A moment bootstrap for the infinite-U Hubbard model on the frustrated diamond chain at n = 1/2

Spin-½ electrons move on an infinite one-dimensional lattice with sites A, B and C in each cell, and the operators c are projected so that no site is doubly occupied. Each cell's bonds, with the far end's cell offset in brackets, are of two types:
  α (sides): A–B, A–C, B–A(1), C–A(1), with t = 1
  β (short diagonals): B–C, with t = −1
Coordination numbers are 4 for A, and 3 for B and C.

  H = −Σ_bonds t T_ij,

with T_ij = Σ_σ (c†_iσ c_jσ + h.c.) and n_i = n_i↑ + n_i↓. There are n = 1/2 electrons per site, or 3/2 per cell, and e is the ground-state energy per site. Which families of operators raise the lower bound on e most?

Bounds on e are rounded outwards (lower ones down, upper ones up). Gaps and percentages come from the rounded bounds.

For any operators O_a, the matrix ⟨O_a† O_b⟩ is positive semidefinite. The expectation values (moments) of a ground state averaged over the symmetries of H obey this. So the least energy of all symmetric moments that do, and that have the given density, is a lower bound, which a sum of squares certifies. Sites are named by position, so B1 is site B of cell 1. The equations of motion
  [c↑(A1), H] = −[c↑(B0) + c↑(C0) + c↑(B1) + c↑(C1)] + 0.5 n(A1) [c↑(B0) + c↑(C0) + c↑(B1) + c↑(C1)] − (S(A1)·σ [c(B0) + c(C0) + c(B1) + c(C1)])↑,
  [c↑(B0), H] = −[c↑(A0) + c↑(A1)] + c↑(C0) + 0.5 n(B0) [c↑(A0) + c↑(A1)] − (S(B0)·σ [c(A0) + c(A1)])↑ − 0.5 n(B0) c↑(C0) + (S(B0)·σ c(C0))↑
suggest which O to try, with S_i the spin at i and σ the Pauli matrices.

Positive density matrices on single bonds, kept throughout, give e ≥ −1.66667. At that optimum the amplitudes g = ⟨c†_i↑ c_j↑⟩ around site A have Σg² = 4 × 0.250² ≈ 0.250, above Pauli's limit ⟨n↑⟩(1 − ⟨n↑⟩) = 0.250 × 0.750 ≈ 0.188. Operators are taken from windows: those of radius 0 to 7, counted in bonds, around the site B0 hold 1, 4, 8, 10, 14, 16, 20 and 22 sites. Taking as O every c_i and c†_i in the largest window gives −0.79742. That optimum has Σg² = 4 × 0.140² ≈ 0.078. The site is empty, spin up or spin down with probabilities 0.452, 0.274 and 0.274, and Cauchy–Schwarz limits Σg² to 0.452 × 0.274 ≈ 0.124. With windows of radius 0, 1, 2, 3, 5 and 7 this bound is −1.66667, −0.94307, −0.82669, −0.81213, −0.80045 and −0.79742.

Upper bounds come from trial states. Uncorrelated sites, filled at random, have energy 0. A Fermi sea with one fixed spin direction on each site (a net spin of 0.25 per site) gives e ≤ −0.69864. Matrix-product states of bond dimension 16, 40 and 100 give e ≤ −0.70074, −0.70307 and −0.70314. A gap is the distance from a lower bound to −0.70314, relative to the energy 0.70314 gained over the uncorrelated sites.

Each round now tries every remaining family and keeps the best. One-site operators fill the window of radius 3, and the others that of radius 2, which has 11 bonds. Here a pair i, j is a bond; a triple i, j, k is any three connected sites; l is two bonds from i; ñ_i = n_i − 2/3. Adjoints and all spin components are included. The 5-site ρ is the density matrix of the sites B0 C0 A1 B1 C1. A ground state also has ⟨[H, O]⟩ = 0, which is tried for number-conserving O of low degree whose equation needs no new moments. Trials above a size limit were skipped. Each entry is the rise of the rounded lower bound, in percent of the distance 0.09428 from −0.79742 to the upper bound, and 0 stands for anything under 0.05.
family | new moments at first | round 1 | round 2 | round 3 | round 4
{n_i, S_i, c†_i c_j} | 95 | 9.0 | 6.6 | 0.2 | not tried
c_i c_j | 30 | 0 | 1.5 | 0 | 0
ñ_i c_j | 98 | 25.5 | 11.3 | 2.7 | kept
S_i c_j | 135 | 42.7 | kept | kept | kept
S_i S_j | 37 | 0 | 0 | 0 | 0
c†_i c_j c_k | 626 | 18.3 | 23.0 | kept | kept
ñ_i ñ_j c_k | 274 | 0 | 7.5 | not tried | not tried
c†_i c_l | 34 | 0 | 0 | 0 | 0
ñ_i c_l | 85 | 1.3 | 1.0 | 1.7 | not tried
S_i c_l | 109 | 6.6 | 11.6 | not tried | not tried
5-site ρ | 185 | 8.6 | 14.7 | 1.5 | 0.8
⟨[H, O]⟩ = 0 | 0 | no equations | 0.5 | 0.1 | 0.1
Once S_i c_j is in, the gain from ñ_i ñ_j c_k grows from 0% to 7.5%. Most of what 5-site ρ offered in round 2 is also supplied by c†_i c_j c_k.

In the ladder each row adds to those above it. The last columns are some uncertified means at one optimum. Sums and limits use their unrounded values.
added | moments | largest matrix | seconds for this solve alone | lower bound | gap | T_ij on α | T_ij on β | S_i·S_j on α | S_i·S_j on β | Σg² | its Cauchy–Schwarz limit
bonds only | 8 | 2 | <0.1 | −1.66667 | 137% | 1.000 | −1.000 | 0.000 | 0.000 | 0.250 | 0.125
c_i | 33 | 22 | <0.1 | −0.79742 | 13% | 0.559 | −0.156 | −0.047 | −0.082 | 0.078 | 0.124
S_i c_j | 168 | 44 | 0.1 | −0.75714 | 7.7% | 0.473 | −0.379 | 0.030 | 0.015 | 0.056 | 0.125
c†_i c_j c_k | 982 | 128 | 4 | −0.73544 | 4.6% | 0.457 | −0.379 | 0.029 | 0.037 | 0.052 | 0.125
ñ_i c_j | 1247 | 150 | 5 | −0.73292 | 4.2% | 0.453 | −0.385 | 0.028 | 0.038 | 0.051 | 0.124
5-site ρ | 1327 | 150 | 7 | −0.73214 | 4.1% | 0.451 | −0.393 | 0.029 | 0.040 | 0.051 | 0.124

From the bound −0.73214 after round 4, leaving out c†_i c_j c_k costs 0.00757; c_i costs 0.00637; S_i c_j costs 0.00287; ñ_i c_j costs 0.00184; 5-site ρ costs 0.00078.

The gap 0.02900 of the best bound splits among the terms of H by the difference of their uncertified means:
term | coefficient per site | mean in the bound | in the best trial state | part of the gap
T_ij on α bonds | −4/3 | 0.4509 | 0.4096 | 0.055
T_ij on β bonds | 1/3 | −0.3927 | −0.4712 | −0.026

Result: −0.73214 ≤ e ≤ −0.70314, a gap of 4.1%.